Conserved strings in an Ising model with transverse fields on some sites on the complete graph of five sites

Each site has a spin ½ with Pauli matrices X, Y, Z, and a string is a product of these. Find the lowest eigenvalue E₀, and the next, of
  (a) H = Z₁Z₂ + Z₁Z₃ + Z₁Z₄ + 4Z₁Z₅ + 4Z₂Z₃ + Z₂Z₄ + 4Z₂Z₅ + 4Z₃Z₄ + 4Z₃Z₅ + Z₄Z₅ − 2X₄
  (b) H = 2Z₁Z₂ + 2Z₁Z₃ + Z₁Z₄ + Z₁Z₅ + 2Z₂Z₃ + Z₂Z₄ + 2Z₂Z₅ + Z₃Z₄ + 2Z₃Z₅ + Z₄Z₅ − 2X₁

Lower bounds are rounded down. Percentages come from the rounded numbers as printed.

(a) A sum Σ aP of mutually anticommuting strings squares to Σ a², so it is at least −√(Σ a²). Splitting the terms into such groups,
  −2X₄ + 4Z₃Z₄ ≥ −√(4 + 16) = −2√5
  Z₁Z₂ + Z₁Z₃ + 4Z₂Z₃ + Z₁Z₄ + Z₂Z₄ + 4Z₁Z₅ + 4Z₂Z₅ + 4Z₃Z₅ + Z₄Z₅ ≥ −21 (term by term)
and E₀ ≥ −21 − 2√5 ≥ −25.4722.

The independent strings q₁ = Z₁Z₂, q₂ = Z₁Z₃ and q₃ = Z₁Z₅ commute with each other and with every term, so each can be set to ±1. Since Z₂Z₄ = q₁·Z₁Z₄, Z₃Z₄ = q₂·Z₁Z₄, Z₄Z₅ = q₃·Z₁Z₄, Z₁Z₂ = q₁, Z₁Z₃ = q₂, Z₁Z₅ = q₃, Z₂Z₃ = q₁q₂, Z₂Z₅ = q₁q₃, Z₃Z₅ = q₂q₃,
  H = q₁ + q₂ + 4q₃ + 4q₁q₂ + 4q₁q₃ + 4q₂q₃ + (1 + q₁ + 4q₂ + q₃)Z₁Z₄ − 2X₄.
Here Z₁Z₄ and X₄ anticommute. In a sector their sum is traceless, and gives a square root with either sign.

Each row is a sector. Its lowest level is the constant, if any, minus the length of each vector of coefficients.
q₁ q₂ q₃ | constant | coefficients of Z₁Z₄, X₄ | lowest level
+ + + | 18 | (7, −2) | 18 − √53 ≈ 10.720
+ + − | −6 | (5, −2) | −6 − √29 ≈ −11.385
+ − + | 0 | (−1, −2) | −√5 ≈ −2.236
+ − − | −8 | (−3, −2) | −8 − √13 ≈ −11.606
− + + | 0 | (5, −2) | −√29 ≈ −5.385
− + − | −8 | (3, −2) | −8 − √13 ≈ −11.606
− − + | −2 | (−3, −2) | −2 − √13 ≈ −5.606
− − − | 6 | (−5, −2) | 6 − √29 ≈ 0.615

Each choice of the q's and of the roots' signs holds two states. So E₀ = −8 − √13 ≈ −11.6056, with four states. The next level is −6 − √29, and the gap is 2 + √13 − √29 ≈ 0.2204. The first bound was 119% too low.

(b) Grouping the terms,
  −2X₁ + 2Z₁Z₂ ≥ −√(4 + 4) = −2√2
  2Z₁Z₃ + 2Z₂Z₃ + Z₁Z₄ + Z₂Z₄ + Z₃Z₄ + Z₁Z₅ + 2Z₂Z₅ + 2Z₃Z₅ + Z₄Z₅ ≥ −13 (term by term)
and E₀ ≥ −13 − 2√2 ≥ −15.8285.

The independent strings q₁ = Z₂Z₃, q₂ = Z₂Z₄ and q₃ = Z₂Z₅ commute with each other and with every term, so each can be set to ±1. Since Z₁Z₃ = q₁·Z₁Z₂, Z₁Z₄ = q₂·Z₁Z₂, Z₁Z₅ = q₃·Z₁Z₂, Z₂Z₃ = q₁, Z₂Z₄ = q₂, Z₂Z₅ = q₃, Z₃Z₄ = q₁q₂, Z₃Z₅ = q₁q₃, Z₄Z₅ = q₂q₃,
  H = 2q₁ + q₂ + 2q₃ + q₁q₂ + 2q₁q₃ + q₂q₃ + (2 + 2q₁ + q₂ + q₃)Z₁Z₂ − 2X₁.
Here Z₁Z₂ and X₁ anticommute. In a sector their sum is traceless, and gives a square root with either sign.

q₁ q₂ q₃ | constant | coefficients of Z₁Z₂, X₁ | lowest level
+ + + | 9 | (6, −2) | 9 − 2√10 ≈ 2.675
+ + − | −1 | (4, −2) | −1 − 2√5 ≈ −5.472
+ − + | 3 | (4, −2) | 3 − 2√5 ≈ −1.472
+ − − | −3 | (2, −2) | −3 − 2√2 ≈ −5.828
− + + | −1 | (2, −2) | −1 − 2√2 ≈ −3.828
− + − | −3 | (0, −2) | −5
− − + | −3 | (0, −2) | −5
− − − | −1 | (−2, −2) | −1 − 2√2 ≈ −3.828

Each choice of the q's and of the roots' signs holds two states. So E₀ = −3 − 2√2 ≈ −5.8284, with two states. The next level is −1 − 2√5, and the gap is 2 + 2√2 − 2√5 ≈ 0.3563. The first bound was 172% too low.